¹⁰²Zr in the d5/2–s1/2–d3/2–g7/2 shell model with a surface delta force

¹⁰²Zr is modelled as twelve neutrons outside an inert ⁹⁰Zr core, in the finite basis of the orbits 1d5/2, 2s1/2, 1d3/2 and 0g7/2 at ε = 0, 1.2, 2 and 2.2 MeV. They interact only through the surface delta force −4πA δ(Ω₁₂), with all radial integrals set to 1 and A = 0.25 MeV. Bound the ground-state energy E, the lowest of 12,022 levels.

After allowing for any numerical error, bounds are rounded outwards (lower ones down, upper ones up). Gaps come from the printed numbers, and each set of other percentages is rounded to sum to 100%, counting any unlisted rest.

Some diagonal elements of the interaction V, in MeV:
s1/2–s1/2, J = 0: −0.25
s1/2–d3/2, J = 1, 2: 0, −0.20
s1/2–g7/2, J = 3, 4: 0, −0.22
d3/2–d3/2, J = 0, 2: −0.50, −0.10
d3/2–g7/2, J = 2…5: −0.51, 0, −0.16, 0
g7/2–g7/2, J = 0, 2, 4, 6: −1.00, −0.24, −0.12, −0.06
Between J = 0 pairs in d5/2, s1/2, d3/2, g7/2, V ≈ [−0.75, −0.43, −0.61, −0.87; −0.43, −0.25, −0.35, −0.50; −0.61, −0.35, −0.50, −0.71; −0.87, −0.50, −0.71, −1.00].

Average over all determinants of (d5/2)⁶ (s1/2)² (d3/2)⁴. Pair counts times means of the unrounded V are 15·(−0.150) for d5/2–d5/2, 12·(−0.125) for d5/2–s1/2, 24·(−0.125) for d5/2–d3/2, 1·(−0.250) for s1/2–s1/2, 8·(−0.125) for s1/2–d3/2 and 6·(−0.167) for d3/2–d3/2. With Σε = 10.4, this centroid, which E can't exceed, is about 1.40.

H is the sum over 66 pairs of V + (ε₁ + ε₂)/11, whose lowest eigenvalues are at least −2.259 (J = 0), −1.412 (J = 2), −0.741 (J = 4) and −0.189 (J = 6). So E ≥ 66·(−2.259) ≥ −149.10. By Yang's bound one pair state holds at most 12·10/(2·20) = 3 pairs, so filling the multiplets gives E ≥ 3·(−2.259) + 15·(−1.412) + 27·(−0.741) + 21·(−0.189) ≥ −51.94.

Minimizing ⟨H⟩ over two-body density matrices that obey necessary conditions gives a lower bound. Coupled to good angular momentum, the matrix has 94 entries. D, Q and G require ⟨O†O⟩ ≥ 0 for O = aa, a†a† and a†a, and T1 and T2 require ⟨O†O + OO†⟩ ≥ 0 for a†a†a† and a†a†a, in blocks labelled by the rank of O. Where a row's optimum clearly violates a block not yet imposed, one is named.
conditions | blocks, largest size | E ≥ | gap | violated eigenvalue | time
D | 7, 8 | −149.038 | 5624% | G(1): −7.3 | 30 ms
DQ | 14, 8 | −58.979 | 2198% | G(1): −2.8 | 50 ms
DG | 15, 13 | −1.628 | 15% | Q(0): −0.21 | 90 ms
DQG | 22, 13 | −1.376 | 5.6% | T2(3/2): −0.11 | 0.1 s
+T1 | 31, 28 | −1.373 | 5.5% | T2(3/2): −0.057 | 0.2 s
+T2 | 41, 89 | −1.269 | 1.6% | – | 2 s
From above, Hartree–Fock (0.1 s) gives 0.772, seniority 0 (20 states, 20 ms) gives −1.186 and diagonalization (12,022 states, 0.8 s) gives −1.228. So −1.269 ≤ E ≤ −1.228 MeV, with the lower bound from the +T2 row, whose own certificate isn't printed. Gaps to that upper bound are shares of 2.628 MeV, the trial state's gain below the centroid.

In the trial state, the DQG certificate's squares make up its gap of 0.148 MeV (Q 54%, G 41%, D 5%). Of its 8 G blocks, these matter most. Listed, from unrounded values, are the lowest eigenvalue at the DQ optimum, the MeV lost if the block is dropped, its squares' value in the trial state, and the main transitions in its leading square.
block | eigenvalue | loss | value | transitions
(1) | −2.81 | 4.1 | 0.01 | 83% d5/2→d5/2, 6% g7/2→d5/2
(3) | −2.81 | 2.9 | 0.01 | 30% s1/2→d5/2, 21% d5/2→d5/2, 12% g7/2→g7/2
(5) | −2.81 | 0.34 | 0.003 | 44% g7/2→g7/2, 32% g7/2→d3/2, 20% d3/2→g7/2
(4) | −2.74 | 0.058 | 0.01 | 32% d3/2→d5/2, 28% g7/2→d5/2, 23% g7/2→s1/2
(2) | −2.74 | 0.051 | 0.02 | 26% g7/2→d5/2, 18% g7/2→d3/2, 16% d3/2→d5/2

The orbits' occupations (uncertified), and the number of pairs in the fullest J = 0 state, with I the total spin:
optimum | d5/2 | s1/2 | d3/2 | g7/2 | pairs | ⟨I²⟩
DQ | 4.27 | 1.26 | 2.22 | 4.26 | 28.17 | −488.2
DQG | 5.66 | 1.68 | 1.94 | 2.72 | 2.19 | 0.04
+T1 | 5.66 | 1.68 | 1.94 | 2.72 | 2.20 | 0.03
+T2 | 5.68 | 1.67 | 1.87 | 2.78 | 2.19 | 0.3
Hartree–Fock | 5.97 | 1.87 | 1.83 | 2.32 | 0.99 | 13.5
seniority 0 | 5.66 | 1.63 | 1.87 | 2.84 | 2.28 | 0
diagonalization | 5.67 | 1.66 | 1.86 | 2.81 | 2.24 | 0.0

Neighbouring nuclei, with the same H, have these two lower bounds and upper bound:
nucleus | DQG | +T2 | E ≤
¹⁰⁰Zr | −2.35 | −2.18 | −2.10
¹⁰¹Zr | −1.87 | −1.74 | −0.90
¹⁰²Zr | −1.38 | −1.27 | −1.22
¹⁰³Zr | −0.87 | −0.79 | 0.10
¹⁰⁴Zr | −0.34 | −0.28 | −0.25
Removing a neutron from ¹⁰²Zr changes E by −0.52 to 0.37 MeV. E(¹⁰¹Zr) + E(¹⁰³Zr) − 2E(¹⁰²Zr) is between −0.09 and 1.74, which leaves its sign open.